Covering a molecule with small reduced density matrices: 9 electrons in 7 orbitals of the radical N[C](N)F with its C–N3 bond stretched to 1.90 Å

The radical CH₄FN₂ (SMILES N[C](N)F, with its heavy atoms numbered from the left), with its C–N3 bond stretched from 1.41 to 1.90 Å. Bond lengths in Å: N3–H7 1.01. We keep 9 electrons in 7 localized ROHF/6-31G orbitals of the doublet, and freeze the other 24. Filled in the mean field: 1 = s(F), 2 = σ(N3–H7), 3 = sp(N3), 4 = σ(C–N3). Half filled: 5 = sp(C). Empty: 6 = σ*(C–N3), 7 = σ*(N3–H7).

H = Σ h_pq E_pq + ½ Σ (pq|rs)(E_pq E_rs − δ_qr E_ps), where E_pq = a_p†a_q + b_p†b_q, and a and b annihilate up and down electrons. Our bounds are for this finite model, defined by these rounded integrals, with h_pq = h_qp, (pq|rs) = (qp|rs) = (rs|pq) and all others zero. Repulsion integrals under 15 were replaced by their mean field. All energies are in millihartree.
h11 = −3710, h22 = −3996, h33 = −3708, h44 = −3739, h55 = −2802, h66 = −3312, h77 = −2849, h12 = 4, h13 = −2, h14 = 1, h15 = −16, h16 = −23, h23 = −161, h24 = −120, h25 = 1, h26 = 69, h27 = −536, h34 = −119, h35 = −58, h36 = 82, h37 = −60, h45 = 138, h46 = 291, h47 = 12, h56 = −227, h57 = 2, h67 = −7
(11|11) = 989, (11|22) = 157, (11|33) = 182, (11|44) = 237, (11|55) = 316, (11|66) = 277, (11|77) = 153, (22|22) = 763, (22|33) = 522, (22|44) = 428, (22|55) = 245, (22|66) = 411, (22|77) = 678, (33|33) = 716, (33|44) = 458, (33|55) = 260, (33|66) = 450, (33|77) = 491, (44|44) = 573, (44|55) = 404, (44|66) = 547, (44|77) = 395, (55|55) = 579, (55|66) = 435, (55|77) = 231, (66|66) = 573, (66|77) = 383, (77|77) = 664
(23|23) = 37, (24|24) = 26, (26|26) = 23, (27|27) = 169, (34|34) = 30, (35|35) = 15, (36|36) = 27, (37|37) = 28, (45|45) = 41, (46|46) = 160, (47|47) = 16, (56|56) = 40, (67|67) = 17
(11|15) = 37, (11|16) = 23, (11|27) = 17, (11|35) = −16, (11|46) = 48, (11|56) = −21, (22|27) = 54, (22|35) = 40, (22|37) = 30, (22|45) = −47, (22|46) = −131, (22|47) = 22, (22|56) = 60, (33|23) = 42, (33|27) = 133, (33|34) = 24, (33|35) = 51, (33|36) = −29, (33|45) = −55, (33|46) = −136, (33|47) = −20, (33|56) = 57, (33|67) = 28, (44|24) = 33, (44|26) = −27, (44|27) = 88, (44|34) = 22, (44|36) = −26, (44|56) = 42, (55|15) = −22, (55|26) = −15, (55|27) = 28, (55|35) = −39, (55|45) = 67, (55|46) = 99, (55|56) = −26, (66|24) = 23, (66|26) = −22, (66|27) = 96, (66|34) = 21, (66|36) = −23, (66|46) = 16, (66|56) = 18, (77|35) = 35, (77|37) = 25, (77|45) = −43, (77|46) = −120, (77|47) = 19, (77|56) = 53
(23|37) = 24, (24|26) = −23, (24|27) = 17, (26|67) = 16, (27|45) = −19, (27|46) = −52, (27|47) = −17, (27|56) = 20, (34|36) = −25, (35|46) = −30, (45|46) = 46, (46|56) = −39, (47|67) = −15

We want to raise a lower bound on the energy E of the lowest doublet by treating small clusters of orbitals exactly. Which clusters should they be, and how much does it matter that they agree where they overlap? The variational 2-RDM (two-electron reduced density matrix) lower bound, or bootstrap, is a semidefinite program. Its unknowns are the one- and two-body moments (expectation values), and it minimizes ⟨H⟩ under conditions that the true state meets. The moments that it finds, the minimizer, need not be those of any state. They can be taken real, and averaged over spin rotations. For an open shell, averaging over rotations makes the program smaller but the bound weaker. We start with the sum rules ⟨N⟩ = 9, ⟨E_pq N⟩ = 9⟨E_pq⟩ and ⟨S²⟩ = ¾, and with ⟨O†O⟩ ≥ 0 for every O that removes two electrons (the P condition), adds two (Q) or moves one (G). At each step we try several further conditions, and keep the cheapest that gains at least three quarters as much as the best.

For orbital 1, say, n1 = E11, m1 = 2 − n1, q1 = n1 − 1, S1 is its spin, and z1, s1 and d1 project on zero, single and double occupation. A configuration lists the number of electrons in each orbital. The upper bound comes from a truncated configuration-interaction (CI) trial state, here multireference CISD (up to two electrons moved from 2222100 or 2220120), at −19976.847. Its main configurations, with their weights rounded down, are 2222100 95.2%, 2220120 2.3%, 2022102 0.68%, 2220210 0.33%, 2221020 0.28%, 2211210 0.23%. We build several such states with the help of full CI, which is affordable here, and pick one with a small error. Full CI also guides the search, by showing how much is left to gain. Numbers are computed in floating point unless they are called proved. Proved bounds are rounded outwards. Unproved energies and gains can be off by 1 in their last digit, as we round them so that they add up. Working uses the printed numbers, an expectation value given without working uses the unrounded moments, and a 0 may be a small number rounded.

Step 1. P, Q and G give −19981.646, which leaves a gap of 4.799. We show a few of the moments, rounded, in units of 10⁻⁴. We mostly pick ones that differ a lot from the trial state's, or that a test below depends on.
moment | meaning | trial state | minimizer
m2n7 | holes in σ(N3–H7) times electrons in σ*(N3–H7) | 315 | 369
n6n7 | electrons in σ*(C–N3) times electrons in σ*(N3–H7) | 31 | 227
S3·S5 | spin correlation of sp(N3) and sp(C) | −7 | −60
S4·S5 | spin correlation of σ(C–N3) and sp(C) | −3 | 38
S5·S6 | spin correlation of sp(C) and σ*(C–N3) | 0 | 51
E53E64 | electrons from sp(N3) to sp(C) and from σ(C–N3) to σ*(C–N3) | 665 | 957
E54E64 | electrons from σ(C–N3) to sp(C) and from σ(C–N3) to σ*(C–N3) | −626 | −783
Against the trial state, the minimizer changes the terms of H that move no electrons by +8.06. Among the others, it saves most on moving two electrons from sp(N3) and σ(C–N3) to sp(C) and σ*(C–N3) (−1.75), then two electrons from σ(C–N3) to sp(C) and σ*(C–N3) (−1.45), then a pair from σ(N3–H7) to σ*(N3–H7) (−1.22).

Erdahl's T1 condition is ⟨O†O + OO†⟩ ≥ 0 for any sum O of products of three annihilators. The three-body terms cancel. T2 is like T1, but for products of a creator followed by two annihilators. The negative eigenvalues of the whole T1 matrix, over spin orbitals, add up to −1226 in those units, with most weight on products of the orbitals 456 (16%), 247 (11%), 556 (10%) and 257 (8%). Those of T2 add up to −5153, led by 6†27 (6%), 5†46 (5%), 6†56 (5%) and 4†45 (4%).

To find the numbered tests, we scan thousands of simple inequalities at the minimizer, and pick a few that it breaks, favouring short ones with a large estimated gain.

(1) An odd number of electrons in σ(N3–H7), σ*(C–N3) and σ*(N3–H7) leaves a net spin. With Y = m2 + n6 − n7 − 1 and T = S2 + S6 + S7, Y + 2Tz is odd, so its square is at least 1, and averaging over rotations gives 3Y² + 4T² ≥ 3.
⟨Y²⟩ = ⟨1 − m2 − n6 + 3 n7 + 2 z2 + 2 d6 + 2 d7 + 2 m2n6 − 2 m2n7 − 2 n6n7⟩ = 10000 − 199 − 795 + 3(214) + 2(86) + 2(331) + 2(96) + 2(128) − 2(369) − 2(227) = 9738
⟨T²⟩ = ⟨¾ s2 + ¾ s6 + ¾ s7 + 2 S2·S6 + 2 S2·S7 + 2 S6·S7⟩ = ¾(27) + ¾(133) + ¾(21) + 2(−5) + 2(−14) + 2(2) ≈ 102
⟨3Y² + 4T² − 3⟩ = 3(9738) + 4(102) − 30000 = −378, which is impossible. The trial state gives 155.

(2) This tests the amplitude for moving a pair from σ*(C–N3) to σ*(N3–H7) with the T2 operators u = E67a2, v = E62a7 and w = E76a2, writing (u,v) for ⟨u†v + vu†⟩.
(u,u) = ⟨n7 + ½ m2n6 − ½ m2n7 − ½ n6n7 − 2 S6·S7⟩ = 214 + ½(128) − ½(369) − ½(227) − 2(2) = −24, which is already impossible
(v,v) = ⟨n7 + ½ m2n6 − ½ m2n7 − ½ n6n7 − 2 S2·S6⟩ = 214 + ½(128) − ½(369) − ½(227) − 2(−5) = −10, which is already impossible
(w,w) = ⟨n6 − ½ m2n6 + ½ m2n7 − ½ n6n7 − 2 S6·S7⟩ = 795 − ½(128) + ½(369) − ½(227) − 2(2) = 798
(u,v) = ⟨−½ n7 − ¼ m2n6 + ¼ m2n7 + ¼ n6n7 + S2·S6 − S2·S7 + S6·S7⟩ = −½(214) − ¼(128) + ¼(369) + ¼(227) + (−5) − (−14) + 2 = 21
(u,w) = ⟨E76²⟩ = 119
(v,w) = ⟨−½ E76²⟩ = −½(119) = −59.5
For O = 6u − 2v − w, (O,O) = 36(−24) + 4(−10) + 798 − 24(21) − 12(119) + 4(−59.5) = −2276, which is impossible. The trial state gives 1063.

We can ask that a few orbitals have a positive reduced density matrix, with only the electron numbers and spins that the other orbitals can complete. Its higher moments are new unknowns, shared with any other condition on those orbitals.
A condition's cost is its number of Lagrange multipliers: one for an equation or inequality, and r(r + 1)/2 for each spin block with r rows, which makes 3724 for P, Q and G. Its least eigenvalue is that of its matrix at the current minimizer, in the moments' units, with a row for each distinct product of operators. Its gain is the rise in the bound when we add it and solve again. A density matrix has a row for each allowed state. Higher moments are chosen to make the least eigenvalue as large as possible, even where kept conditions share them.
We rank the small sets of orbitals by an estimate of their gain, and try the leading ones and a few others. Once we have kept two sets of four orbitals, we rank only sets of three, and try a set of four only if a test points to it or it was a runner-up in the last step.
condition | cost | least eigenvalue | gain
density matrix of {2,6,7} | 104 | −2.8 | 0.615
density matrix of {3,4,5} | 104 | −4.9 | 0.395
density matrix of {4,5,6} | 104 | −11 | 1.363
density matrix of {2,3,6,7} | 847 | −1.1 | 1.239
density matrix of {3,4,5,6} | 847 | −3.6 | 2.169
We keep the density matrix of {3,4,5,6}, and the gap falls to 2.630.

T2′ extends T2 by letting each of its two squares add its own single annihilators, on any of the same orbitals, to O. Braces limit O to some orbitals. Doublet or quartet limits O to that spin. An independent density matrix keeps its higher moments to itself, which matters only if it has two or more orbitals in common with another. Three-positivity is ⟨O†O⟩ ≥ 0 for every O with terms of degree one and three, with the three-body moments as new unknowns.
How much of that density matrix was needed? Each of these follows from it, and is tried in its place.
condition | cost | least eigenvalue | gain | part of its gain
T1 on {3,4,5,6} | 220 | −110 | 1.524 | 70%
quartet T2 on {3,4,5,6} | 300 | −36 | 0.588 | 27%
density matrices of {3,4,5}, {3,4,6}, {3,5,6} and {4,5,6} | 416 | −11 | 1.556 | 72%
independent density matrices of {3,4,5}, {3,4,6}, {3,5,6} and {4,5,6} | 416 | – | 1.493 | 69%
T2′ on {3,4,5,6} | 2928 | −153 | 1.897 | 87%
T1 on {3,4,5,6} plus T2′ on {3,4,5,6} | 3148 | – | 1.939 | 89%
three-positivity on {3,4,5,6} | 5732 | −104 | 2.091 | 96%

Step 2.
moment | meaning | trial state | minimizer
m2m4 | holes in σ(N3–H7) times holes in σ(C–N3) | 33 | 116
m2n6 | holes in σ(N3–H7) times electrons in σ*(C–N3) | 35 | 163
n6n7 | electrons in σ*(C–N3) times electrons in σ*(N3–H7) | 31 | 171
E72² | a pair from σ(N3–H7) to σ*(N3–H7) | −1666 | −1732
E42q5 | an electron from σ(N3–H7) to σ(C–N3), times excess electrons in sp(C) | 3 | 54

(3) This tests the amplitude for moving a pair from σ(N3–H7) to σ(C–N3) with the T2′ operators u = E42a7, v = q5a7 and w = E24a7.
(u,u) = ⟨m2 − ½ m2m4 − ½ m2n7 + ½ m4n7 − 2 S2·S4⟩ = 195 − ½(116) − ½(365) + ½(125) − 2(9) = −1, which is already impossible
(v,v) = ⟨1 − s5⟩ = 10000 − 9855 = 145
(w,w) = ⟨m4 − ½ m2m4 + ½ m2n7 − ½ m4n7 − 2 S2·S4⟩ = 675 − ½(116) + ½(365) − ½(125) − 2(9) = 719
(u,v) = ⟨E42q5⟩ = 54
(u,w) = ⟨E42²⟩ = 104
(v,w) = ⟨E42q5⟩ = 54
For O = 7u − 2v − w, (O,O) = 49(−1) + 4(145) + 719 − 28(54) − 14(104) + 4(54) = −1502, which is impossible. The trial state gives 1652.

condition | cost | least eigenvalue | gain if independent | gain
density matrix of {1,3,4} | 104 | 0 | 0.000 | 0.000
density matrix of {2,3,7} | 104 | −0.90 | – | 0.223
density matrix of {2,4,7} | 104 | −1.7 | – | 0.244
density matrix of {2,6,7} | 104 | −1.6 | – | 0.360
density matrix of {2,3,6,7} | 847 | −0.72 | 0.857 | 0.872
density matrix of {2,4,5,7} | 847 | −0.81 | 0.458 | 0.464
density matrix of {2,4,6,7} | 847 | −0.98 | 0.900 | 0.964
We keep the density matrix of {2,4,6,7}, and the gap falls to 1.666.

Step 3.
moment | meaning | trial state | minimizer
m3 | holes in sp(N3) | 65 | 94
m3n7 | holes in sp(N3) times electrons in σ*(N3–H7) | 13 | 61
S2·S5 | spin correlation of σ(N3–H7) and sp(C) | 0 | 12
E72² | a pair from σ(N3–H7) to σ*(N3–H7) | −1666 | −1716
E53E64 | electrons from sp(N3) to sp(C) and from σ(C–N3) to σ*(C–N3) | 665 | 803

The negative eigenvalues of T1 add up to −240, led by 367 (13%), 257 (13%), 237 (12%) and 456 (9%). Those of T2 add up to −1053, led by 2†36 (5%), 4†37 (4%), 5†27 (4%) and 7†27 (4%).

condition | cost | least eigenvalue | gain if independent | gain
density matrix of {2,3,7} | 104 | −0.36 | 0.083 | 0.128
density matrix of {2,4,5} | 104 | −0.78 | 0.000 | 0.000
density matrix of {2,5,6} | 104 | −0.89 | 0.000 | 0.019
density matrix of {2,5,7} | 104 | −0.78 | 0.001 | 0.001
density matrix of {2,3,6,7} | 847 | −0.24 | 0.254 | 0.338
We keep the density matrix of {2,3,6,7}, and the gap falls to 1.328.

In one more step we solve with 5 conditions, but the one that we would keep narrows the gap by only 1%. We stop without it.

These three additions cost 2541. Leaving out each addition in turn would lose 1.775, 0.430 and 0.338. For comparison, P, Q and G would leave 2.250 with the density matrices of all triples at a cost of 3640, or 1.646 with all of T1 at a cost of 6958, or 0.518 with all of T2′ at a cost of 74781.

For the member of the multiplet with Sz = S, which S₊ annihilates, instead of the average over rotations, P, Q and G alone would cost 10675 and leave an energy gap of 2.318.

For the conditions that we kept, the Lagrange multipliers write H as a constant plus terms with nonnegative expectation values (a sum-of-squares certificate, too long to print). Rounding them and the trial state, checking in exact arithmetic and rounding the result outwards proves −19978.175 ≤ E ≤ −19976.846.
Evaluating the certificate in the trial state shows where the remaining gap is, rounded so as to add up: 0.099 in P, 0.151 in Q, 0.735 in G, 0.145 in the density matrix of {3,4,5,6}, 0.092 in the density matrix of {2,4,6,7} and 0.106 in the density matrix of {2,3,6,7}. Full CI gives −19977.177, so 0.330 of the gap is the trial state's own error.